The order of the levels of a Woods–Saxon model of the protons in ¹³⁶Xe

In the continuum in three dimensions, H = −21∇² + V(r), in MeV and fm, with V(r) = −58/(1 + e^(1.5(r − 6.5))). The spin–orbit term −0.7(ℓ·s)V′/r is added, and so is the field of a uniformly charged ball of radius 6.5, which is 76/r outside it. The parameters are round model values. A level's label starts with its number of radial nodes plus one. In what order do the bound levels come, as 54 spin-½ particles fill them, and how short a proof does each step have?

Bounds are rounded outwards (lower ones down, upper ones up), and each staircase's heights away from the curve that it bounds, sometimes with an extra margin. Gaps between levels come from the printed numbers.

At a fixed energy ε, the reduced radial function obeys w″ = Qw, with Q = ℓ(ℓ + 1)/r² + (U − ε)/21 and U the whole potential. By Sturm's theorem its zeros count the sector's levels below ε, and raising Q can only remove zeros. So a staircase above Q can prove that one level is below ε, and a staircase below Q that the next is above. The table lists consecutive levels from a validated integration, leaving out the deepest, with the running number of states. It then gives the gap to the next level, between the middles of their intervals and relative to the lower one's binding energy, a separating ε, and the fewest steps found for the two staircases, with at most 60 each and round radii.

level | E between | states | gap | ε | steps
2s1/2 | −22.50 and −22.49 | 20 | 13% | −21 | 8 + 15
1f7/2 | −19.59 and −19.58 | 28 | 18% | −18 | 18 + 11
1f5/2 | −16.15 and −16.14 | 34 | 7.9% | – | none found
2p3/2 | −14.88 and −14.87 | 38 | 9.2% | – | none found
2p1/2 | −13.511 and −13.510 | 40 | 6.4% | – | none found
1g9/2 | −12.645 and −12.644 | 50 | 42% | −10 | 12 + 8
1g7/2 | −7.309 and −7.308 | 58 | 3.3% | – | none found
2d5/2 | −7.071 and −7.070 | 64 | 27% | −6.1 | 55 + 30
1h11/2 | −5.197 and −5.196 | 76 | 12% | – | none found
3s1/2 | −4.599 and −4.598 | 78 | – | – | –
In this model the 54 particles leave four places free in 1g7/2.

Three of these pairs of staircases are written out below. On a step of height ±k², let a be k times its length. Then y = w′/w becomes k(y + k tanh a)/(k + y tanh a) for +k², and k(y − k tan a)/(k + y tan a) for −k². w starts at zero, and the last step adds a zero if it's entered with y < −k. A wall is an infinitely high step, which starts w at zero or ends the count. Each row gives the radius where a step ends, its height (proved in interval arithmetic), a, the new y and the zeros so far. The proof itself uses unrounded a and y.

For 2s1/2 < −21, ℓ = 0 and ℓ·s = 0, and a staircase above Q must give at least two zeros:
r | height | a | y | zeros
4.5 | −0.926 | 4.330 | 0.3867 | 1
5.1 | −0.796 | 0.5353 | −0.1133 | 1
5.5 | −0.622 | 0.3155 | −0.3890 | 1
5.8 | −0.432 | 0.1972 | −0.5900 | 1
6.2 | −0.104 | 0.1290 | −0.8285 | 1
6.7 | 0.365 | 0.3021 | −1.089 | 1
7.5 | 0.979 | 0.7916 | −1.594 | 1
∞ | 1.351 | – | k ≈ 1.162 | 2

For 1f7/2 > −21, ℓ = 3 and ℓ·s = 3/2, and a staircase below Q must give no zeros:
r | height | a | y | zeros
2.25 | 1.411 | 2.673 | 1.199 | 0
2.8 | 0.556 | 0.4101 | 0.9163 | 0
3.2 | 0.187 | 0.1730 | 0.7267 | 0
3.5 | −0.012 | 0.03286 | 0.5936 | 0
3.8 | −0.163 | 0.1211 | 0.4618 | 0
4.1 | −0.278 | 0.1582 | 0.3314 | 0
4.4 | −0.36 | 0.1800 | 0.2019 | 0
5.5 | −0.424 | 0.7163 | −0.2873 | 0
5.8 | −0.344 | 0.1760 | −0.4290 | 0
6.1 | −0.22 | 0.1407 | −0.5691 | 0
6.4 | −0.034 | 0.05532 | −0.6988 | 0
6.7 | 0.204 | 0.1355 | −0.8058 | 0
7.2 | 0.473 | 0.3439 | −0.9444 | 0
11 | 0.902 | 3.609 | 0.5566 | 0
∞ | 0.999 | – | k ≈ 0.9995 | 0

For 1f7/2 < −18, ℓ = 3 and ℓ·s = 3/2, and a staircase above Q must give at least one zero:
r | height | a | y | zeros
1.6 | wall | – | ∞ | 0
2.3 | 3.602 | 1.329 | 2.184 | 0
2.75 | 1.166 | 0.4859 | 1.397 | 0
3.1 | 0.472 | 0.2405 | 1.054 | 0
3.4 | 0.125 | 0.1061 | 0.8297 | 0
3.7 | −0.093 | 0.09149 | 0.6416 | 0
4 | −0.259 | 0.1527 | 0.4717 | 0
4.3 | −0.385 | 0.1861 | 0.3104 | 0
4.6 | −0.478 | 0.2074 | 0.1507 | 0
5.3 | −0.535 | 0.5120 | −0.2333 | 0
5.6 | −0.451 | 0.2015 | −0.3988 | 0
5.8 | −0.362 | 0.1203 | −0.5126 | 0
6 | −0.245 | 0.09899 | −0.6262 | 0
6.2 | −0.102 | 0.06387 | −0.7394 | 0
6.5 | 0.15 | 0.1162 | −0.8914 | 0
6.8 | 0.422 | 0.1949 | −1.041 | 0
7.3 | 0.833 | 0.4563 | −1.271 | 0
∞ | 1.338 | – | k ≈ 1.157 | 1

For 1f5/2 > −18, ℓ = 3 and ℓ·s = −2, and a staircase below Q must give no zeros:
r | height | a | y | zeros
2.2 | 1.386 | 2.590 | 1.191 | 0
2.75 | 0.484 | 0.3826 | 0.8891 | 0
3.2 | 0.066 | 0.1156 | 0.6570 | 0
3.6 | −0.174 | 0.1669 | 0.4637 | 0
4 | −0.33 | 0.2298 | 0.2770 | 0
5.3 | −0.427 | 0.8495 | −0.3144 | 0
5.6 | −0.303 | 0.1651 | −0.4489 | 0
5.9 | −0.156 | 0.1185 | −0.5735 | 0
6.3 | 0.046 | 0.08579 | −0.7199 | 0
6.9 | 0.371 | 0.3655 | −0.8643 | 0
∞ | 0.847 | – | k ≈ 0.9203 | 0

For 1g9/2 < −10, ℓ = 4 and ℓ·s = 2, and a staircase above Q must give at least one zero:
r | height | a | y | zeros
2.15 | wall | – | ∞ | 0
2.95 | 2.846 | 1.350 | 1.930 | 0
3.5 | 0.795 | 0.4904 | 1.177 | 0
3.9 | 0.114 | 0.1351 | 0.8328 | 0
4.3 | −0.209 | 0.1829 | 0.5597 | 0
4.7 | −0.438 | 0.2647 | 0.3093 | 0
5.7 | −0.589 | 0.7675 | −0.3104 | 0
6 | −0.456 | 0.2026 | −0.4959 | 0
6.3 | −0.257 | 0.1521 | −0.6748 | 0
6.7 | 0.075 | 0.1095 | −0.8820 | 0
7.2 | 0.495 | 0.3518 | −1.118 | 0
∞ | 1.049 | – | k ≈ 1.024 | 1

For 1g7/2 > −10, ℓ = 4 and ℓ·s = −5/2, and a staircase below Q must give no zeros:
r | height | a | y | zeros
2.7 | 1.263 | 3.034 | 1.129 | 0
3.3 | 0.354 | 0.3570 | 0.8078 | 0
3.7 | −0.011 | 0.04195 | 0.6071 | 0
4.1 | −0.253 | 0.2012 | 0.4048 | 0
5.6 | −0.434 | 0.9882 | −0.3078 | 0
6.1 | −0.24 | 0.2449 | −0.5105 | 0
6.6 | 0.092 | 0.1517 | −0.6225 | 0
∞ | 0.476 | – | k ≈ 0.6899 | 0